Order of two Bloch levels at K in a hexagonal lattice with space group P6₃/mcm

A particle in the infinite continuum has H = −∇² + V, with

V = 0.4 C₁ − 0.3 C₂
C₁ = cos x + cos y + cos(x − y)
C₂ = [sin(2x − y) − sin(x − 2y) − sin(x + y)] sin z

The coordinates are the phases bᵢ·r of the cell's reciprocal basis, so ∇² = ∂x² + ∂x∂y + ∂y² + 0.25∂z², with energies in units of ħ²b₁²/2m. Reciprocal vectors G = (h, j, l) have integer entries, and |G|² = h² + hj + j² + 0.25l².

At Bloch vectors ±k, with k = (1/3, 1/3, 0), sector A is even under (x, y, z) → (x, y, −z + π), and odd under (−x, −x + y, z) and (x, x − y, z + π). Sector B is even under (−x, −x + y, z) and (x, y, −z + π), and odd under (−x + y, y, z + π). Bound their lowest levels, E_A and E_B, and Δ = E_B − E_A.

Bounds are rounded outwards (lower ones down, upper ones up). Percentages and bounds on Δ come from the printed numbers.

Term by term V ≥ −(0.4×3 + 0.3×3) = −2.1, and subdividing the cell proves V ≥ v = −0.895.

Sector A has symmetrized waves of kinetic energy 1/3, 7/12, 4/3, …, of which 17 are needed.

function | kinetic energy t | mean square
f₁ = cos(2x/3 − y/3) − cos(x/3 + y/3) | 1/3 | 1
f₂ = sin(2x/3 − y/3) sin z + sin(x/3 + y/3) sin z | 7/12 | 1/2
f₃ = cos(4x/3 − 2y/3) − cos(2x/3 + 2y/3) | 4/3 | 1
f₄ = sin(4x/3 − 2y/3) sin z + sin(2x/3 + 2y/3) sin z | 19/12 | 1/2
f₅ = cos(5x/3 − y/3) − cos(4x/3 + y/3) | 7/3 | 1
f₆ = cos(5x/3 − 4y/3) − cos(x/3 + 4y/3) | 7/3 | 1
f₇ = cos(4x/3 − 5y/3) − cos(x/3 − 5y/3) | 7/3 | 1
f₈ = sin(5x/3 − 4y/3) sin z + sin(x/3 + 4y/3) sin z | 31/12 | 1/2
f₉ = sin(4x/3 − 5y/3) sin z − sin(x/3 − 5y/3) sin z | 31/12 | 1/2
f₁₀ = cos(7x/3 − 2y/3) − cos(5x/3 + 2y/3) | 13/3 | 1
f₁₁ = cos(7x/3 − 5y/3) − cos(2x/3 + 5y/3) | 13/3 | 1
f₁₂ = sin(7x/3 − 2y/3) sin z + sin(5x/3 + 2y/3) sin z | 55/12 | 1/2
f₁₃ = sin(5x/3 − 7y/3) sin z − sin(2x/3 − 7y/3) sin z | 55/12 | 1/2
f₁₄ = sin(8x/3 − 4y/3) sin z + sin(4x/3 + 4y/3) sin z | 67/12 | 1/2
f₁₅ = sin(8x/3 − y/3) sin z + sin(7x/3 + y/3) sin z | 79/12 | 1/2
f₁₆ = sin(7x/3 − 8y/3) sin z − sin(x/3 − 8y/3) sin z | 79/12 | 1/2
f₁₇ = sin(10x/3 − 5y/3) sin z + sin(5x/3 + 5y/3) sin z | 103/12 | 1/2

C₁f₁ = −(1/2) f₁ − (1/2) f₃ + (1/2) f₅ + (1/2) f₆
C₂f₁ = (1/2) f₄ − (1/2) f₈ + (1/2) f₉ − (1/2) f₁₂ − (1/2) f₁₃ + (1/2) f₁₄
Vf₁ = −0.2 f₁ − 0.2 f₃ − 0.15 f₄ + 0.2 f₅ + 0.2 f₆ + 0.15 f₈ − 0.15 f₉ + 0.15 f₁₂ + 0.15 f₁₃ − 0.15 f₁₄
C₁f₃ = −(1/2) f₁ − (1/2) f₅ + (1/2) f₇ + (1/2) f₁₀ + (1/2) f₁₁
C₂f₃ = (1/2) f₂ + (1/2) f₈ − (1/2) f₉ − (1/2) f₁₅ − (1/2) f₁₆ + (1/2) f₁₇
Vf₃ = −0.2 f₁ − 0.15 f₂ − 0.2 f₅ + 0.2 f₇ − 0.15 f₈ + 0.15 f₉ + 0.2 f₁₀ + 0.2 f₁₁ + 0.15 f₁₅ + 0.15 f₁₆ − 0.15 f₁₇

So f₁ has energy θ = 1/3 − 0.2 = 2/15, and squared couplings (after normalization) w₃ = 0.2² = 0.04, w₄ = 0.15²/2 = 0.01125, w₅ = 0.2² = 0.04, w₆ = 0.2² = 0.04, w₈ = 0.15²/2 = 0.01125, w₉ = 0.15²/2 = 0.01125, w₁₂ = 0.15²/2 = 0.01125, w₁₃ = 0.15²/2 = 0.01125 and w₁₄ = 0.15²/2 = 0.01125. Orthogonal to f₁ and f₃, H ≥ t + v ≥ 7/12 − 0.895 = −187/600. So E = −0.32 is a lower bound if the Schur complement of H − E on f₁ and f₃ is nonnegative. Each other function lowers that by at most the product of its couplings over t + v − E, which leaves [[a, b], [b, c]], with
a = 34/75 − 0.01125/(121/120) − 0.08/(211/120) − 0.0225/(241/120) − 0.0225/(481/120) − 0.01125/(601/120) ≥ 0.3776
c = 124/75 − 0.01125/(1/120) − 0.08/(211/120) − 0.0225/(241/120) − 0.08/(451/120) − 0.0225/(721/120) − 0.01125/(961/120) ≥ 0.2201
|b| = |−0.2 + 0.04/(211/120) + 0.0225/(241/120)| ≤ 0.1661
As a > 0 and ac ≥ b², E_A ≥ −0.32. From above, f₁ + u f₃ has energy (2/15 − 0.4 u + (4/3) u²)/(1 + u²), and u = 0.16 gives E_A ≤ 0.101.

Sector B starts at t = 1/3, 7/12, 4/3, …, of which eleven are needed.

function | t | mean square
g₁ = sin(2x/3 − y/3) − sin(x/3 − 2y/3) − sin(x/3 + y/3) | 1/3 | 3/2
g₂ = [cos(2x/3 − y/3) + cos(x/3 − 2y/3) + cos(x/3 + y/3)] sin z | 7/12 | 3/4
g₃ = sin(4x/3 − 2y/3) − sin(2x/3 − 4y/3) − sin(2x/3 + 2y/3) | 4/3 | 3/2
g₄ = [cos(4x/3 − 2y/3) + cos(2x/3 − 4y/3) + cos(2x/3 + 2y/3)] sin z | 19/12 | 3/4
g₅ = sin(5x/3 − 4y/3) + sin(5x/3 − y/3) − sin(4x/3 − 5y/3) − sin(4x/3 + y/3) − sin(x/3 − 5y/3) − sin(x/3 + 4y/3) | 7/3 | 3
g₆ = [cos(5x/3 − 4y/3) + cos(5x/3 − y/3) + cos(4x/3 − 5y/3) + cos(4x/3 + y/3) + cos(x/3 − 5y/3) + cos(x/3 + 4y/3)] sin z | 31/12 | 3/2
g₇ = sin(7x/3 − 5y/3) + sin(7x/3 − 2y/3) − sin(5x/3 − 7y/3) − sin(5x/3 + 2y/3) − sin(2x/3 − 7y/3) − sin(2x/3 + 5y/3) | 13/3 | 3
g₈ = [cos(7x/3 − 5y/3) + cos(7x/3 − 2y/3) + cos(5x/3 − 7y/3) + cos(5x/3 + 2y/3) + cos(2x/3 − 7y/3) + cos(2x/3 + 5y/3)] sin z | 55/12 | 3/2
g₉ = [cos(8x/3 − 4y/3) + cos(4x/3 − 8y/3) + cos(4x/3 + 4y/3)] sin z | 67/12 | 3/4
g₁₀ = [cos(8x/3 − 7y/3) + cos(8x/3 − y/3) + cos(7x/3 − 8y/3) + cos(7x/3 + y/3) + cos(x/3 − 8y/3) + cos(x/3 + 7y/3)] sin z | 79/12 | 3/2
g₁₁ = [cos(10x/3 − 5y/3) + cos(5x/3 − 10y/3) + cos(5x/3 + 5y/3)] sin z | 103/12 | 3/4

C₁g₁ = g₁ − g₃ + (1/2) g₅
C₂g₁ = (1/2) g₄ − (1/2) g₆ + (1/2) g₈ − (1/2) g₉
Vg₁ = 0.4 g₁ − 0.4 g₃ − 0.15 g₄ + 0.2 g₅ + 0.15 g₆ − 0.15 g₈ + 0.15 g₉
C₁g₃ = −g₁ − (1/2) g₅ + (1/2) g₇
C₂g₃ = (1/2) g₂ − (1/2) g₆ + (1/2) g₁₀ − (1/2) g₁₁
Vg₃ = −0.4 g₁ − 0.15 g₂ − 0.2 g₅ + 0.15 g₆ + 0.2 g₇ − 0.15 g₁₀ + 0.15 g₁₁

Here θ = 1/3 + 0.4 = 11/15, and w₃ = 0.4² = 0.16, w₄ = 0.15²/2 = 0.01125, w₅ = 0.2²×2 = 0.08, w₆ = 0.15² = 0.0225, w₈ = 0.15² = 0.0225 and w₉ = 0.15²/2 = 0.01125. Keeping g₁ and g₃, with E = −0.32 below 7/12 − 0.895:
a = 79/75 − 0.01125/(121/120) − 0.08/(211/120) − 0.0225/(241/120) − 0.0225/(481/120) − 0.01125/(601/120) ≥ 0.977
c = 124/75 − 0.01125/(1/120) − 0.08/(211/120) − 0.0225/(241/120) − 0.08/(451/120) − 0.0225/(721/120) − 0.01125/(961/120) ≥ 0.22
|b| = |−0.4 + 0.08/(211/120) − 0.0225/(241/120)| ≤ 0.366
As a > 0 and ac ≥ b², E_B ≥ −0.32. From above, g₁ + u g₃ has energy (11/15 − 0.8 u + (4/3) u²)/(1 + u²), and u = 0.5 gives E_B ≤ 0.54.

So far −0.421 ≤ Δ ≤ 0.86, which leaves the order open. Now let P project on a sector's n functions of least kinetic energy, listed above or not. Ritz's upper bound ignores the rest. Schur's lower bound keeps the couplings to them, but lowers V to −0.895 among them. Aronszajn's lowers W = V + 0.895 ≥ 0 to WP(PWP)⁻¹PW, and also bounds the second level, which Temple's inequality needs.

sector | n | Ritz (upper) | Schur | Aronszajn | Temple | (upper − best lower)/splitting | time
A | 1 | 0.14 | −0.32 | −0.32 | no bound | 108% | 4 ms
A | 4 | 0.100 | 0.014 | 0.027 | −0.842 | 17% | 5 ms
A | 9 | 0.068 | 0.048 | 0.049 | −0.184 | 4.5% | 5 ms
A | 21 | 0.0610 | 0.0517 | 0.0521 | −0.0996 | 2.1% | 6 ms
A | 47 | 0.05356 | 0.05338 | 0.05338 | 0.04765 | 0.042% | 13 ms
A | 113 | 0.0534081 | 0.0534038 | 0.0534039 | 0.0531699 | 0.00098% | 34 ms
B | 1 | 0.74 | −0.32 | −0.32 | no bound | 249% | 4 ms
B | 4 | 0.529 | 0.343 | 0.432 | no bound | 23% | 4 ms
B | 9 | 0.491 | 0.476 | 0.477 | 0.254 | 3.3% | 5 ms
B | 22 | 0.4815 | 0.4797 | 0.4797 | 0.4329 | 0.42% | 6 ms
B | 49 | 0.4799637 | 0.4799548 | 0.4799550 | 0.4794519 | 0.0020% | 10 ms
B | 108 | 0.47995556 | 0.47995551 | 0.47995551 | 0.47995189 | 1.2×10⁻⁵% | 25 ms

Hence 0.42654741 ≤ Δ ≤ 0.42655166, and A is lower. Among all the levels at this k (uncertified), E_A is shared by bands 1 and 2 and E_B is band 7.

First-order perturbation theory gives Δ = 0.6. Second order gives 2/15 − 0.04/1 − 0.01125/1.25 − 0.08/2 − 0.0225/2.25 − 0.0225/4.25 − 0.01125/5.25 ≈ 0.027 for A, which is provably too low, by about 6.2% of |Δ|. For B it gives 11/15 − 0.16/1 − 0.01125/1.25 − 0.08/2 − 0.0225/2.25 − 0.0225/4.25 − 0.01125/5.25 ≈ 0.507, which is provably too high, by about 6.3% of |Δ|.

Against E_B ≈ 0.47996, at n = 9 the Ritz value, 0.49016, is 0.01020 too high and the Schur bound, 0.47660, is 0.00336 too low. The omitted part of the state has mean kinetic energy 4.9 and mean potential 0.18 (uncertified), where the bound assumes −0.895. Giving every omitted function the least of their kinetic energies, 10/3, makes the Schur bound 0.46539, which multiplies its error by 4.3. Using the floor −2.1 instead makes the Schur bound 0.46863, which multiplies its error by 3.4.